A quantum Hall bilayer at total filling 2/5 of bilayer graphene's N = 2 Landau level, with bare Coulomb repulsion

Spin-polarized electrons, half in each of two infinite planes, are confined to bilayer graphene's N = 2 Landau level, at total filling ν = 2/5, with no tunnelling. Lengths are in magnetic lengths ℓ, and energies in e²/ℓ. The pair potential is v(r) = 1/r, with transform v̂(k) = 2π/k. The level's form factor is F = 1 − (1/2)x + (1/16)x², with x = k². Between the layers it is v_o = v(√(r² + d²)), for separations d = 0.3, 0.8 and 2. We bound ε, the least interaction energy per particle less the uniform mean field, in this projected model.

Bounds are rounded outwards: lower ones and their terms down, and upper ones (the trial states' energies) up. Gaps and percentages come from the printed numbers.

A particle has on average aₘ ≥ 0 partners of relative angular momentum m in its own layer, and bₘ ≥ 0 in the other. The guiding centres Rⱼ have three nonnegative structure factors s = ⟨|Σⱼσⱼ exp(ik·Rⱼ)|²⟩/N, averaged over angles. In s₊, σ = 1 and the mean density's peak is removed; in s₋, σ = ±1 by layer; and in sₓ, σ flips the layer. With [f] = ∫s f exp(−x/2) dx, x = k² and Laguerre's Lₘ(x),

aₘ = 2/5 − 2(−1)ᵐ + ([Lₘ]₊ + [Lₘ]₋)/2, bₘ = 2/5 + ([Lₘ]₊ − [Lₘ]₋)/2, [Lₘ]ₓ = (−1)ᵐ(2 − bₘ).

The last relation holds because swapping a pair's labels is, by the statistics, swapping its positions. Likewise aₘ = 0 for even m. With U_± = F²(v̂ ± v̂_o)/(8π), ε = ε₀ + ([U₊]₊ + [U₋]₋)/2, where ε₀ = −½∫(U₊ + U₋) exp(−x/2) dx = −0.37453, rounded down. Since s ≥ 0, any W ≤ U has [W] ≤ [U], and any Y ≥ 0 has [Y] ≥ 0. A certificate is a W whose moment the constraints bound from below. Interval arithmetic proves each inequality for all x > 0.

d = 0.3.
W₊ = 0.0666L₀ + 0.03435L₁ + 0.02235L₂ + 0.0013L₃ + 0.0082L₄ + 0.00095L₅ = 0.13375 − 0.1205x + 0.08495x²/2 − 0.0436x³/6 + 0.01295x⁴/24 − 0.00095x⁵/120 ≤ U₊
W₋ = 0.0302L₀ + 0.01675L₁ + 0.01155L₂ + 0.0014L₃ + 0.0048L₄ + 0.00045L₅ = 0.06515 − 0.0655x + 0.04905x²/2 − 0.0251x³/6 + 0.00705x⁴/24 − 0.00045x⁵/120 ≤ U₋
Y = 0.0002L₀ + 0.0001L₂ − 0.0001L₃ = 0.0002 + 0.0001x − 0.0002x²/2 + 0.0001x³/6 ≥ 0

x | 0.5 | 1.3 | 2 | 2.7 | 3.2 | 6.2 | 6.5 | 8.8
U₊ | 0.3749 | 0.0778 | 0.0183 | 0.0027 | 0.0004 | 0.0135 | 0.0219 | 0.2465
W₊ | 0.0832 | 0.0344 | 0.0129 | 0.0026 | −0.0011 | 0.0123 | 0.0208 | 0.2287
U₋ | 0.0396 | 0.0132 | 0.0038 | 0.0007 | 0.0001 | 0.0048 | 0.0080 | 0.1030
W₋ | 0.0380 | 0.0131 | 0.0034 | −0.0002 | −0.0008 | 0.0045 | 0.0076 | 0.1008
Y | 0.0002 | 0.0002 | 0.0001 | 0.0001 | 0.00004 | 0.0009 | 0.0012 | 0.0047

So [W₊]₊ + [W₋]₋ − [Y]ₓ = 0.1762 − 0.2675ν + 0.0366b₀ + 0.0511a₁ + 0.0176b₁ + 0.0109b₂ + 0.0027a₃ + 0.0034b₄ + 0.0014a₅ + 0.0005b₅, and ε ≥ −0.37453 + 0.03460 = −0.33993.

d = 0.8.
W₊ = 0.07425L₀ + 0.0396L₁ + 0.02425L₂ + 0.00465L₃ + 0.0081L₄ + 0.0011L₅ = 0.15195 − 0.13995x + 0.0978x²/2 − 0.04805x³/6 + 0.0136x⁴/24 − 0.0011x⁵/120 ≤ U₊
W₋ = 0.06255L₀ + 0.0361L₁ + 0.02295L₂ + 0.00475L₃ + 0.0077L₄ + 0.0012L₅ = 0.13525 − 0.13305x + 0.0954x²/2 − 0.04755x³/6 + 0.0137x⁴/24 − 0.0012x⁵/120 ≤ U₋
Y = 0.0003L₀ + 0.0001L₂ − 0.0001L₃ − 0.0001L₅ = 0.0002 + 0.0006x − 0.0012x²/2 + 0.0011x³/6 − 0.0005x⁴/24 + 0.0001x⁵/120 ≥ 0

x | 0.5 | 1.3 | 2.5 | 3.2 | 5.7 | 6.7 | 8.8 | 13.7
U₊ | 0.3250 | 0.0638 | 0.0040 | 0.0003 | 0.0039 | 0.0226 | 0.1910 | 2.457
W₊ | 0.0932 | 0.0366 | 0.0038 | −0.0012 | 0.0029 | 0.0189 | 0.1643 | 2.359
U₋ | 0.0895 | 0.0272 | 0.0022 | 0.0002 | 0.0029 | 0.0175 | 0.1585 | 2.215
W₋ | 0.0797 | 0.0271 | −0.0018 | −0.0052 | 0.0014 | 0.0168 | 0.1532 | 2.170
Y | 0.0004 | 0.0003 | 0.0001 | 0.0001 | 0.0011 | 0.0017 | 0.0030 | 0.0355

So [W₊]₊ + [W₋]₋ − [Y]ₓ = 0.2236 − 0.3039ν + 0.012b₀ + 0.0757a₁ + 0.0035b₁ + 0.0014b₂ + 0.0094a₃ + 0.0004b₄ + 0.0023a₅, and ε ≥ −0.37453 + 0.05102 = −0.32351.

d = 2.
W₊ = 0.09815L₀ + 0.0554L₁ + 0.0332L₂ + 0.00955L₃ + 0.01005L₄ + 0.0019L₅ = 0.20825 − 0.20015x + 0.14115x²/2 − 0.06875x³/6 + 0.01955x⁴/24 − 0.0019x⁵/120 ≤ U₊
W₋ = 0.09415L₀ + 0.0547L₁ + 0.0333L₂ + 0.00965L₃ + 0.01015L₄ + 0.002L₅ = 0.20395 − 0.20085x + 0.14315x²/2 − 0.07025x³/6 + 0.02015x⁴/24 − 0.002x⁵/120 ≤ U₋
Y = 0.0003L₀ − 0.0001L₁ + 0.0001L₂ − 0.0001L₃ + 0.0001L₄ − 0.0001L₅ = 0.0002 + 0.0003x − 0.0006x²/2 + 0.0007x³/6 − 0.0004x⁴/24 + 0.0001x⁵/120 ≥ 0

x | 0.5 | 1 | 1.4 | 1.8 | 2.6 | 4 | 5.6 | 5.9
U₊ | 0.2576 | 0.0898 | 0.0413 | 0.0182 | 0.0024 | 0 | 0.0027 | 0.0053
W₊ | 0.1244 | 0.0680 | 0.0380 | 0.0181 | −0.0011 | −0.0042 | 0.0023 | 0.0046
U₋ | 0.1569 | 0.0684 | 0.0342 | 0.0159 | 0.0022 | 0 | 0.0027 | 0.0052
W₋ | 0.1200 | 0.0638 | 0.0341 | 0.0145 | −0.0038 | −0.0057 | 0.0015 | 0.0040
Y | 0.0003 | 0.0003 | 0.0003 | 0.0003 | 0.0003 | 0.0007 | 0.0012 | 0.0012

So [W₊]₊ + [W₋]₋ − [Y]ₓ = 0.29 − 0.4165ν + 0.0043b₀ + 0.1101a₁ + 0.0008b₁ + 0.0192a₃ + 0.0039a₅, and ε ≥ −0.37453 + 0.06170 = −0.31283.

Upper bounds come from Hartree–Fock states. In a coherent one every electron is in the layers' even superposition, and in a staggered one each layer has its own shifted copy of the pattern. One crystal that converged poorly is left out.

State | d = 0.3 | d = 0.8 | d = 2
coherent uniform occupation | −0.1380 | −0.1258 | −0.1095
coherent stripes | −0.2806 (period 4.5) | −0.2593 (period 4.6) | −0.2272 (period 4.6)
coherent triangular Wigner crystal | −0.2979 | −0.2747 | −0.2405
coherent triangular crystal of 2-particle bubbles | −0.2854 | −0.2647 | −0.2322
coherent triangular crystal of 3-particle bubbles | −0.2612 | −0.2442 | −0.2162
staggered stripes | −0.2732 (period 8.5) | −0.2554 (period 6.4) | −0.2483 (period 5.4)
staggered triangular Wigner crystal | −0.2942 | −0.2912 | −0.2884
staggered square Wigner crystal | −0.3002 | −0.2935 | −0.2868
staggered square crystal of 2-particle bubbles | −0.2738 | −0.2519 | −0.2238
coherent triangular crystal of 4-particle bubbles | – | −0.2192 | −0.1966

Optimized lower bounds follow, first from the pair constraints up to a given m, and last with one group of them left out.

Constraints | d = 0.3 | d = 0.8 | d = 2 | Time
s ≥ 0 alone | −0.3746 | −0.3746 | −0.3746 | –
m ≤ 1 | −0.3716 | −0.3702 | −0.3696 | 0.07 s
m ≤ 3 | −0.3555 | −0.3437 | −0.3382 | 0.1 s
m ≤ 5 | −0.3391 | −0.3222 | −0.3115 | 0.1 s
m ≤ 7 | −0.3391 | −0.3219 | −0.3099 | 0.3 s
m ≤ 11 | −0.3388 | −0.3217 | −0.3098 | 0.3 s
m ≤ 15 | −0.3385 | −0.3215 | −0.3096 | 0.6 s
m ≤ 19 | −0.3384 | −0.3214 | −0.3095 | 0.7 s
m ≤ 19 without the statistics' zeros | −0.3385 | −0.3216 | −0.3098 | –
m ≤ 18 without aₘ ≥ 0 | −0.3712 | −0.3709 | −0.3709 | –
m ≤ 19 without bₘ ≥ 0 | −0.3440 | −0.3236 | −0.3105 | –
m ≤ 19 without sₓ ≥ 0 | −0.3384 | −0.3214 | −0.3095 | –

With gaps relative to the best trial energy:
At d = 0.3, −0.3384 ≤ ε ≤ −0.3002 (13%).
At d = 0.8, −0.3214 ≤ ε ≤ −0.2935 (9.5%).
At d = 2, −0.3095 ≤ ε ≤ −0.2884 (7.3%).

The first amplitudes at the relaxations' optima are uncertified, and 0 means under 0.0005.

m | 0 | 1 | 2 | 3 | 4 | 5 | 6 | 7
pseudopotential Vₘ in a layer | 0.611 | 0.471 | 0.386 | 0.303 | 0.276 | 0.235 | 0.211 | 0.194
d = 0.3, Vₘ across | 0.547 | 0.435 | 0.360 | 0.298 | 0.265 | 0.233 | 0.210 | 0.194
d = 0.3, aₘ | 0 | 0 | 0 | 0 | 0 | 0 | 0 | 3.75
d = 0.3, bₘ | 0 | 0 | 0 | 2.82 | 0 | 0.73 | 0.64 | 0
d = 0.8, Vₘ across | 0.461 | 0.382 | 0.325 | 0.281 | 0.250 | 0.225 | 0.206 | 0.190
d = 0.8, aₘ | 0 | 0 | 0 | 0 | 0 | 0 | 0 | 2.41
d = 0.8, bₘ | 0 | 0 | 0 | 2.86 | 0 | 1.23 | 0 | 0
d = 2, Vₘ across | 0.325 | 0.288 | 0.259 | 0.235 | 0.216 | 0.200 | 0.187 | 0.176
d = 2, aₘ | 0 | 0 | 0 | 0 | 0 | 0 | 0 | 1.20
d = 2, bₘ | 0 | 0 | 0.21 | 3.13 | 0 | 0 | 0 | 0